Inner projections for two electrons on a sphere around a magnetic monopole

Two electrons on a sphere that is pierced evenly by three flux quanta have H = ½(π₁² + π₂²) + V, with V = 10/r along the chord r, for unit radius. For a radius of 10 bohr the energy is E/100 hartree. The π are kinetic momenta, every Landau level is kept, and there is no Zeeman term. E is the lowest level with total angular momentum 0, whose states are spatially antisymmetric.

Bounds are rounded outwards (lower ones down, upper ones up). Gaps come from the printed numbers.

Write the state as f(r) times the free state in the lowest Landau level. On f, H = 3/2 + K + V, and means ⟨…⟩ have the weight r⁷ on [0, 2]. Here Krᵏ = ¼k(k + 8) rᵏ − k(k + 6) rᵏ⁻², so Kr = −7/r + (9/4)r and Kr² = −16 + 5r². Its levels are 0, 5, 12, 21, … ⟨Krᵏ⟩ = 0 and ⟨r⟩ = 16/9 give ⟨r⁻¹⟩ = 4/7, ⟨r²⟩ = 16/5, ⟨r³⟩ = 64/11, ⟨r⁴⟩ = 32/3 and ⟨r⁵⟩ = 256/13.

Schwarz's inequality gives V ≥ |g⟩⟨g|/⟨g²/V⟩ for any g. Choosing g = (K − ε)f makes this weaker repulsion solvable: it lifts as many of K's levels above ε as the quadratic form G = ⟨fg⟩ + ⟨g²/V⟩ has negative directions. Try f = 1 + (10/7)r, with Kf = −10/r + (45/14)r and 1/V = r/10:
⟨f²⟩ = ⟨1 + (20/7)r + (100/49)r²⟩ = 1 + 320/63 + 320/49 = 5561/441
⟨f Kf⟩ = ⟨−10/r − 100/7 + (45/14)r + (225/49)r²⟩ = −40/7 − 100/7 + 40/7 + 720/49 = 20/49
⟨rf²⟩ = ⟨r + (20/7)r² + (100/49)r³⟩ = 16/9 + 64/7 + 6400/539 = 110576/4851
⟨rf Kf⟩ = ⟨−10 − (100/7)r + (45/14)r² + (225/49)r³⟩ = −10 − 1600/63 + 72/7 + 14400/539 = 7786/4851
⟨r(Kf)²⟩ = ⟨100/r − (450/7)r + (2025/196)r³⟩ = 400/7 − 800/7 + 32400/539 = 1600/539.
So G ≈ 0.70501 − 12.931ε + 2.2794ε², negative from 0.055 to 5.618. K's next level is 5, so this proves only E − 3/2 ≥ 5. This f has the exact cusp, so (K + V)f = 100/7 + (45/14)r, with mean 5.62848 and variance 0.0734. Temple's bound would need a mean below the free level 5.

At ε = 5.616, two levels must be lifted:
f = 1 + 0.11r − 0.37r²
g = −0.77/r + 0.304 − 0.37026r + 0.22792r²
⟨fg⟩ ≈ −0.03051
⟨g²/V⟩ ≈ 0.003160;
f = 1 + 1.3r + 0.6r²
g = −9.1/r − 15.216 − 4.3758r − 0.3696r²
⟨fg⟩ ≈ ⟨−9.1/r − 27.046 − 29.6166r − 15.1877r² − 3.10596r³ − 0.22176r⁴⟩ ≈ −153.935
⟨g²/V⟩ ≈ ⟨8.281/r + 27.6931 + 31.1166r + 13.9891r² + 3.03953r³ + 0.323459r⁴ + 0.0136604r⁵⟩ ≈ 153.912.
G ≈ [[−0.027350, 0.000153], [0.000153, −0.023]] is negative definite, so E − 3/2 ≥ 5.616. Bazley's projection on 1, 2, 4, 8 and 16 of K's eigenfunctions gives 5.000, 5.61656, 5.616797, 5.61681013 and 5.616810438.

Building f from the first n of 1, r, r², …, with Rayleigh–Ritz in the same, encloses E − 3/2. Gaps are relative to V's shift of this level, about 5.62.
n | lower | upper | gap | time
2 | 5.6160 | 5.6175 | 0.027% | 10 ms
3 | 5.61681031 | 5.61681052 | 3.7×10⁻⁶% | 10 ms
4 | 5.61681044295 | 5.61681044327 | 5.7×10⁻⁹% | 10 ms
So 7.11681044295 ≤ E ≤ 7.11681044327.